Closed-walk bounds for the Kitaev model on a modulated hyperoctagon lattice, K = (3, 2, 1, 3)

Spins 1/2, with their three Pauli matrices Γ, sit on an infinite hyperoctagon lattice with a periodic pattern of couplings. Its 3D cell has eight sites (A1 to A4, B1 to B4), and B3(−1,−1,0) is B3 shifted by (−1,−1,0) cells. Each cell's twelve bonds form four symmetry classes:
class 1, K₁ = 3: A1–B4, A2–B1, A3–B2, A4–B3 (making dimers)
class 2, K₂ = 2: A1–B2, A2–B3(−1,−1,0), A3–B4(1,1,0), A4–B1 (making dimers)
class 3, K₃ = 1: A1–A2, A3–A4(0,0,1) (making dimers)
class 4, K₄ = 3: B1–B3(0,−1,0), B2–B4(0,1,0) (making dimers)
A site uses a different Γ for each of its bonds in H = Σ K ΓᵢΓⱼ. Bound the ground-state energy per site, e, without assuming a flux sector.

Bounds are rounded outwards (lower ones down, upper ones up). Gaps come from the printed bounds.

Kitaev's mapping turns H into free Majorana fermions with conserved bond signs uᵢⱼ = −uⱼᵢ = ±1. For the best signs, e = −⟨|ε|⟩/2, averaged over the eigenvalues ε of Mᵢⱼ = iKuᵢⱼ. Row sums show |ε| ≤ 8. The moments μₙ = ⟨εⁿ⟩ count closed walks, and odd loops cancel against their reverses. Let w₁, w₂, w₃, w₄ be the mean product of iu around these loops, from −1 (π flux) to 1:
w₁: A1–B2–A3–B4(1,1,0)–B2(1,0,0)–A1(1,0,0)–B4(1,0,0)–A3(0,−1,0)–B2(0,−1,0)–B4, two decagons a cell
w₂: A1–A2–B1–A4–B3–B1(0,1,0)–A2(0,1,0)–A1(0,1,0)–B4(0,1,0)–B2, four decagons a cell
w₃: A1–A2–B1–B3(0,−1,0)–A2(1,0,0)–A1(1,0,0)–B2(1,0,0)–B4(1,1,0)–A3–B2, four decagons a cell
w₄: A1–A2–B1–A4–B3–A2(1,1,0)–A1(1,1,0)–B4(1,1,0)–A3–B2, two decagons a cell
With ΣK² = 14 at A1 and 22 at B1,
  μ₂ = 18
  μ₄ = 542
  μ₆ = 18684
  μ₈ = 684310
  μ₁₀ = 25994628 + 58320w₁ + 29160w₂ + 12960w₃ + 6480w₄
  μ₁₂ = 1012831244 + 8258112w₁ + 4059072w₂ + 1959552w₃ + 917568w₄
  μ₁₄ = 40218548472 + 733770576w₁ + 359087904w₂ + 184542624w₃ + 83417040w₄ + 2939328v
where −1 ≤ v ≤ 1 averages the twelve further loops a cell that 14 steps can trace.

Cauchy–Schwarz gives e ≥ −√μ₂/2 ≥ −2.1214. An even polynomial that touches t = |ε| from above at 2 and 6 uses more:
  10944 + 3760t² − 92t⁴ + t⁶ − 12288t = (t − 2)²(t − 6)²(76 + 16t + t²) ≥ 0.
Averaging gives 12288⟨|ε|⟩ ≤ 47444 for any flux. So e ≥ −11861/6144 > −1.9306.

For a trial sector, take u = 1 along each bond as listed, but −1 on A1–B2 and A2–B3(−1,−1,0), repeated in every cell. Then w₁ = 1, w₂ = 1, w₃ = 1 and w₄ = 1, and this sector has μ₄ = 542 and μ₆ = 18684. Hölder's inequality gives e ≤ −√(μ₂³/μ₄)/2 ≤ −1.6401, and polynomials under |ε| of degree 8, 12, 16, 20 and 32 give −1.7790, −1.8375, −1.8540, −1.8621 and −1.8717. An uncertified band sum is −1.8777.

Any even polynomial above |ε| on [0, 8] bounds e from below once every loop is given its worst flux. A linear program picks one of each degree, and Sturm's theorem checks it. The last two columns describe the uncertified optimum, and like the gap they use the loop relations.
degree | loop types | e ≥ | with loop relations | relative gap to −1.8717 | touches at t | w₁, w₂, w₃, w₄
2 | 0 | −2.1214 | −2.1214 | 13% | 4.2 | –
4 | 0 | −2.0244 | −2.0244 | 8.2% | 3.6, 8.0 | –
6 | 0 | −1.9259 | −1.9259 | 2.9% | 2.3, 6.0 | –
8 | 0 | −1.9139 | −1.9139 | 2.3% | 2.1, 5.8, 8.0 | –
10 | 4 | −1.9000 | −1.9000 | 1.5% | 1.8, 5.0, 6.4 | 1, 1, 1, 1
12 | 4 | −1.8971 | −1.8971 | 1.4% | 1.8, 4.7, 6.3, 8.0 | 1, 1, 1, 1
14 | 8 | −1.8912 | −1.8912 | 1.0% | 1.5, 3.6, 5.6, 6.7 | 1, 1, 1, 1
16 | 30 | −1.8904 | −1.8895 | 0.95% | 1.4, 3.3, 5.5, 6.6, 8.0 | 1, 1, 1, 1
18 | 82 | −1.8887 | −1.8861 | 0.77% | 1.2, 2.8, 5.0, 6.0, 6.8 | 1, 1, 1, 1
20 | 172 | −1.8884 | −1.8852 | 0.72% | 1.2, 2.7, 4.9, 5.9, 6.8, 8.0 | 1, 1, 1, 1
The 5564 loop relations at degree 20 are among the linear inequalities that follow when two loops' signs fix that of a third.

The best lower bound is the table's entry for degree 20 with loop relations, from a separate polynomial that isn't printed. So −1.8852 ≤ e ≤ −1.8717. The 0.0135 between the bounds is too wide for this energy argument to fix the sign of w₁, w₂ or w₃. Only w₁, w₂ and w₃ were tested in this way.